Binary alloy on the two-layer bcc(110) film, with V₁, V₁′ and W

The infinite two-layer bcc(110) film consists of the integer points (x, y, z) with z = 0 or 1 and x + y + z even, with metric R² = x² + 2y² + 2z². Each site has an occupation n = 0 or 1, and H = Σ V nᵢnⱼ + Σ W nᵢnⱼnₖ, counting each pair once, with couplings labelled by symmetry class. A solute atom has n = 1, and a host atom n = 0. W acts on every image of the triangle (0,0,0), (2,0,0), (1,1,0) (2 per site).

class | R² | example | pairs per site
1 | 3 | (0,0,0) to (1,1,0), Δz = 0 | 2
1′ | 3 | (0,0,0) to (1,0,1), Δz = ±1 | 1

Bound the least energy per site E₀ at each concentration θ from 0 to 1, for (V₁, V₁′, W) = (6, 4, 1), (−10, 9, 2) and (5, −2, 1).

With spatial averages θ = ⟨n⟩, P = ⟨nᵢnⱼ⟩ and T = ⟨nᵢnⱼnₖ⟩, the energy per site is E = 2V₁P₁ + V₁′P₁′ + 2WT. An inequality that holds in every state of a small cluster can be averaged over all the cluster's symmetry images. That makes it a linear constraint on these moments in any configuration, periodic or not. Below, a, b, c, … are the values on a cluster's sites, in order, and brackets give the classes of their pairs. Coexisting domains of two structures attain the chord between their points (θ, E). Kanamori's method proves a chord to be E₀ by writing E minus the chord as a sum of nonnegative terms.

For (6, 4, 1), E = 12P₁ + 4P₁′ + 2T. A search of periodic cells suggests these structures, with moments (θ, P₁, P₁′, T):
I: the pure host; (0, 0, 0, 0); E = 0
II: solute atoms only where x ≡ 0 mod 2 (4-site cell); (1/2, 0, 0, 0); E = 0
III: host atoms only where x ≡ 0 mod 3 (6-site cell); (2/3, 1/3, 1/3, 0); E = 16/3
IV: the pure solute; (1, 1, 1, 1); E = 18

Chord I–II is exact, as E = 12P₁ + 4P₁′ + 2T ≥ 0.
On the pair a (0,0,0), b (1,0,1) [in class 1′], L₁ = ⟨(1−a)(1−b)⟩ = 1 − 2θ + P₁′ ≥ 0.
On (0,0,0), (1,1,0) [in class 1], L₂ = ⟨(1−a)(1−b)⟩ = 1 − 2θ + P₁ ≥ 0.
Chord II–III is exact, as E − (32θ − 16) = 4L₁ + 12L₂ + 2T ≥ 0.
On the triangle a (0,0,0), b (2,0,0), c (1,1,0) [ac, bc in class 1; abc in T], L₃ = ⟨c(1−a)(1−b)⟩ = θ − 2P₁ + T ≥ 0.
Chord III–IV is exact, as E − (38θ − 20) = 4L₁ + 16L₂ + 2L₃ ≥ 0.

The formation energies E − 18θ are −9 (II) and −20/3 (III). A linear program at fixed θ also bounds E₀, starting from the range that the one-site moment leaves each term alone (Fréchet's inequalities). At the θ of II and III these already give E₀ ≥ 0 and 16/3, which they attain. The L add nothing there.

For (−10, 9, 2), E = −20P₁ + 9P₁′ + 4T. The candidates are:
I: θ = 0, E = 0
V: solute atoms only where z ≡ 0 mod 2 (2-site cell); (1/2, 1/2, 0, 1/2); E = −8
IV: θ = 1, E = −7

On the sites of L₂, L₄ = ⟨b(1−a)⟩ = θ − P₁ ≥ 0.
Chord I–V is exact, as E + 16θ = 4L₃ + 12L₄ + 9P₁′ ≥ 0.
Chord V–IV is exact, as E − (2θ − 9) = 9L₁ + 4L₃ + 12L₄ ≥ 0.
At θ = 1/2 the linear program's bound, with Fréchet's inequalities always kept, drops from −8 to −10 without L₃. No other single L matters there.

For (5, −2, 1), E = 10P₁ − 2P₁′ + 2T. The candidates are:
I: θ = 0, E = 0
VI: solute atoms only where y ≡ 0 mod 2 (4-site cell); (1/2, 0, 1/2, 0); E = −1
VII: host atoms only where x − z ≡ 0 mod 3 (6-site cell); (2/3, 1/3, 1/2, 0); E = 7/3
IV: θ = 1, E = 10

On the tetrahedron a (0,0,0), b (2,0,0), c (1,1,0), d (1,0,1) [ac, bc in class 1; ad, bd in 1′; abc in T], ⟨2ab(1−d) + a(1−b)(1−c) + b(1−a)(1−c) + 2d(1−a)(1−b)⟩ = 4θ − 2P₁ − 4P₁′ + 2T, so L₅ = 2θ − P₁ − 2P₁′ + T ≥ 0.
Chord I–VI is exact, as E + 2θ = L₅ + 11P₁ + T ≥ 0.
Chord VI–VII is exact, as E − (20θ − 11) = 11L₂ + L₅ + T ≥ 0.
Chord VII–IV is exact, as E − (23θ − 13) = 13L₂ + L₃ + L₅ ≥ 0.
The formation energies E − 10θ are −6 (VI) and −13/3 (VII).

The searches whose results were kept took 0.8 s.